29 free fermions in a dodecomino

· · A · · ·
· · B C D E
· F G H I ·
J K L · · ·

A to L are unit squares. Spinless fermions fill the lowest 29 levels λₙ of the continuum −∇² in their union, which has hard walls. Bound each level and the total energy. Do these levels obey Pólya's conjecture?

Bounds are rounded outwards (lower ones down, upper ones up), and the levels' ratios to Pólya's bound are rounded down. Gaps and percentages come from the printed bounds.

With area 12, the Li–Yau bound on the sum is 2π×29²/12 ≥ 440.3. Cutting the region into rectangles, and freeing each side that isn't entirely wall, lowers every level. A rectangle's levels are π² times the sum of (half-waves/length)² along x and y:

piece | size | hard on | levels/π²
A | 1×1 | left, right, top | 1 + (1/2)² = 5/4; 1 + (3/2)² = 13/4; too high: 2² + (1/2)² = 17/4
B | 1×1 | left | (1/2)² + 0 = 1/4; (1/2)² + 1 = 5/4; (3/2)² + 0 = 9/4; (3/2)² + 1 = 13/4; too high: (1/2)² + 2² = 17/4
CDHI | 2×2 | bottom, top | 0 + (1/2)² = 1/4; (1/2)² + (1/2)² = 1/2; 0 + 1 = 1; (1/2)² + 1 = 5/4; 1 + (1/2)² = 5/4; 1 + 1 = 2; 0 + (3/2)² = 9/4; (1/2)² + (3/2)² = 5/2; (3/2)² + (1/2)² = 5/2; 1 + (3/2)² = 13/4; (3/2)² + 1 = 13/4; too high: 0 + 2² = 4
E | 1×1 | right, bottom, top | (1/2)² + 1 = 5/4; (3/2)² + 1 = 13/4; too high: (1/2)² + 2² = 17/4
FGKL | 2×2 | bottom | 0 + (1/4)² = 1/16; (1/2)² + (1/4)² = 5/16; 0 + (3/4)² = 9/16; (1/2)² + (3/4)² = 13/16; 1 + (1/4)² = 17/16; 0 + (5/4)² = 25/16; 1 + (3/4)² = 25/16; (1/2)² + (5/4)² = 29/16; (3/2)² + (1/4)² = 37/16; 1 + (5/4)² = 41/16; (3/2)² + (3/4)² = 45/16; 0 + (7/4)² = 49/16; too high: (1/2)² + (7/4)² = 53/16
J | 1×1 | left, bottom, top | (1/2)² + 1 = 5/4; (3/2)² + 1 = 13/4; too high: (1/2)² + 2² = 17/4

Hard partitions raise every level:

piece | size | levels/π²
AB | 1×2 | 1 + (1/2)² = 5/4; 1 + 1 = 2; 1 + (3/2)² = 13/4; 2² + (1/2)² = 17/4; 1 + 2² = 5; 2² + 1 = 5; too high: 2² + (3/2)² = 25/4
CDHI, FGKL | 2×2 | (1/2)² + (1/2)² = 1/2; (1/2)² + 1 = 5/4; 1 + (1/2)² = 5/4; 1 + 1 = 2; (1/2)² + (3/2)² = 5/2; (3/2)² + (1/2)² = 5/2; 1 + (3/2)² = 13/4; (3/2)² + 1 = 13/4; (1/2)² + 2² = 17/4; 2² + (1/2)² = 17/4; (3/2)² + (3/2)² = 9/2; 1 + 2² = 5; 2² + 1 = 5; too high: (3/2)² + 2² = 25/4
E, J | 1×1 | 1 + 1 = 2; 1 + 2² = 5; 2² + 1 = 5; too high: 2² + 2² = 8

Crouzeix–Raviart levels μₙ on triangles of diameter at most h give 1/λₙ ≤ 1/μₙ + (0.1893h)² (Liu). This proves λ₃₅ ≥ 45.9, which lets the Lehmann–Goerisch method turn 34 piecewise polynomial Ritz functions into lower bounds. Level by level, there are four lower bounds and two upper ones:

n | ≥ cut | ≥ enclosing 6×4 box | ≥ Liu | ≥ Lehmann | ≤ Ritz | ≤ partitioned
1 | 0.61 | 0.89 | 3.05 | 3.0718 | 3.0719 | 4.94
2 | 2.46 | 1.71 | 4.46 | 4.4830 | 4.4831 | 4.94
3 | 2.46 | 2.74 | 6.37 | 6.4073 | 6.4074 | 12.34
4 | 3.08 | 3.08 | 9.23 | 9.3239 | 9.3240 | 12.34
5 | 4.93 | 3.56 | 9.89 | 9.9782 | 9.9783 | 12.34
6 | 5.55 | 4.93 | 11.69 | 11.7713 | 11.7714 | 12.34
7 | 8.01 | 5.00 | 12.05 | 12.1231 | 12.1233 | 12.34
8 | 9.86 | 5.82 | 12.35 | 12.4421 | 12.4422 | 19.74
9 | 10.48 | 6.64 | 14.45 | 14.5481 | 14.5482 | 19.74
10 | 12.33 | 6.85 | 15.20 | 15.3045 | 15.3046 | 19.74
11 | 12.33 | 7.47 | 17.08 | 17.1894 | 17.1895 | 19.74
12 | 12.33 | 8.01 | 19.14 | 19.3581 | 19.3582 | 19.74
13 | 12.33 | 9.32 | 19.60 | 19.7392 | 19.7393 | 24.68
14 | 12.33 | 9.93 | 21.01 | 21.2521 | 21.2523 | 24.68
15 | 12.33 | 10.14 | 22.36 | 22.5987 | 22.5989 | 24.68
16 | 15.42 | 10.48 | 23.70 | 23.9809 | 23.9811 | 24.68
17 | 15.42 | 10.96 | 24.41 | 24.6683 | 24.6685 | 32.08
18 | 17.88 | 12.33 | 25.43 | 25.7415 | 25.7417 | 32.08
19 | 19.73 | 12.33 | 27.69 | 28.0394 | 28.0397 | 32.08
20 | 22.20 | 12.40 | 28.48 | 28.8176 | 28.8180 | 32.08
21 | 22.20 | 14.05 | 29.30 | 29.6776 | 29.6780 | 32.08
22 | 22.82 | 14.25 | 30.68 | 31.1284 | 31.1290 | 41.95
23 | 24.67 | 15.42 | 33.41 | 33.8695 | 33.8706 | 41.95
24 | 24.67 | 15.69 | 34.46 | 34.9625 | 34.9638 | 41.95
25 | 25.29 | 15.90 | 35.58 | 36.1609 | 36.1627 | 41.95
26 | 27.75 | 16.51 | 36.99 | 37.6586 | 37.6610 | 41.95
27 | 30.22 | 16.72 | 37.63 | 38.3656 | 38.3682 | 44.42
28 | 32.07 | 17.88 | 39.10 | 39.8678 | 39.8719 | 44.42
29 | 32.07 | 18.16 | 39.86 | 40.6514 | 40.6560 | 49.35

Below, bracketing sums the cut and partitioned columns, and the finer Liu row and the last row sum theirs. The other rows are separate runs. Rows with a polynomial degree use Lehmann–Goerisch and Ritz, on meshes that are plain or graded towards the re-entrant corners. Liu's totals are compared with the last upper bound.

method | size | total ≥ | total ≤ | gap/upper | time
bracketing | 6 and 5 pieces | 453 | 778 | 42% | –
Liu, h = 0.35 | 536 edges | 546.8 | – | 16% | 0.1 s
Liu, h = 0.088 | 9056 edges | 644.6 | – | 1.3% | 1.7 s
degree 2 | 153 functions | no bound, as Ritz value 34 is 50.69 | 696.0 | – | 20 ms
degree 3 | 373 functions | 583 | 657 | 11% | 70 ms
degree 3, graded | 883 functions | 612 | 656 | 6.7% | 0.1 s
degree 5, graded | 4001 functions | 653.180 | 653.203 | 0.0035% | 0.7 s

Pólya's λₙ ≥ 4πn/12 holds for all 29: in order, the levels are at least 2.93, 2.14, 2.03, 2.22, 1.90, 1.87, 1.65, 1.48, 1.54, 1.46, 1.49, 1.54, 1.44, 1.44, 1.43, 1.43, 1.38, 1.36, 1.40, 1.37, 1.34, 1.35, 1.40, 1.39, 1.38, 1.38, 1.35, 1.35, 1.33 times as high. Summed, it would give 455.5, or 70% of the last upper bound.